Euler–Rayleigh sums for a confined well on the half-line

A particle on the half-line is kept in 0 < x < 1, with ψ(0) = 0 and ψ = 0 at x = 1. It has H = p² − λv, with ħ = 1 and v = 1/x − x. Enclose the coupling λ₁ above which it has a negative level. Also bound the next such coupling λ₂ with the same symmetry.

Bounds are rounded outwards (lower ones down, upper ones up). Gaps and percentages come from the rounded numbers as printed.

Writing ψ = xf(x) makes f a radial function in 3 dimensions, with ∇²f = f″ + 2f′/x and weight x². The wall sets f(1) = 0. The regular solution of −∇²f = λvf is Σ(−λ)ᵏfₖ, with f₀ = 1, and each xⁿ in vfₖ puts xⁿ⁺²/((n + 2)(n + 3)) into fₖ₊₁. With cₖ = fₖ(1), Σ(−λ)ᵏcₖ is entire of order ½ and equals Π(1 − λ/λⱼ). Newton's identities give sₖ = Σλⱼ⁻ᵏ, and sₖ^(−1/k) < λ₁ < sₖ₋₁/sₖ.

Order 1:
  f₁ = x/2 − x³/12
  c₁ = 1/2 − 1/12 = 5/12
  s₁ = c₁ = 5/12
so λ₁ ≥ 2.4.

Order 2:
  f₂ = x²/12 − 7x⁴/240 + x⁶/504
  c₂ = 1/12 − 7/240 + 1/504 = 283/5040
  s₂ = c₁s₁ − 2c₂ = 25/144 − 283/2520 = 103/1680
so λ₁ ≥ 4.03 and λ₁ ≤ 6.8.

Order 3:
  f₃ = x³/144 − 3x⁵/800 + 157x⁷/282240 − x⁹/45360
  c₃ = 1/144 − 3/800 + 157/282240 − 1/45360 = 47357/12700800
  s₃ = c₁s₂ − c₂s₁ + 3c₃ = 103/4032 − 283/12096 + 47357/4233600 = 2091/156800
so λ₁ ≥ 4.216 and λ₁ ≤ 4.598.

So 4.216 ≤ λ₁ ≤ 4.598, a gap of 9.0% of λ₁ itself. Numerically (uncertified) λ₁ ≈ 4.2526. On the same scale the lower bounds 2.400, 4.030 and 4.216 miss it by 44%, 5.2% and 0.86%, and the upper bounds 6.800 and 4.598 by 60% and 8.1%.

Removing the first term from s₂, which works best, gives λ₂ ≥ (103/1680 − 1/4.598²)^(−1/2) ≥ 8.4, against about 15.0 (uncertified).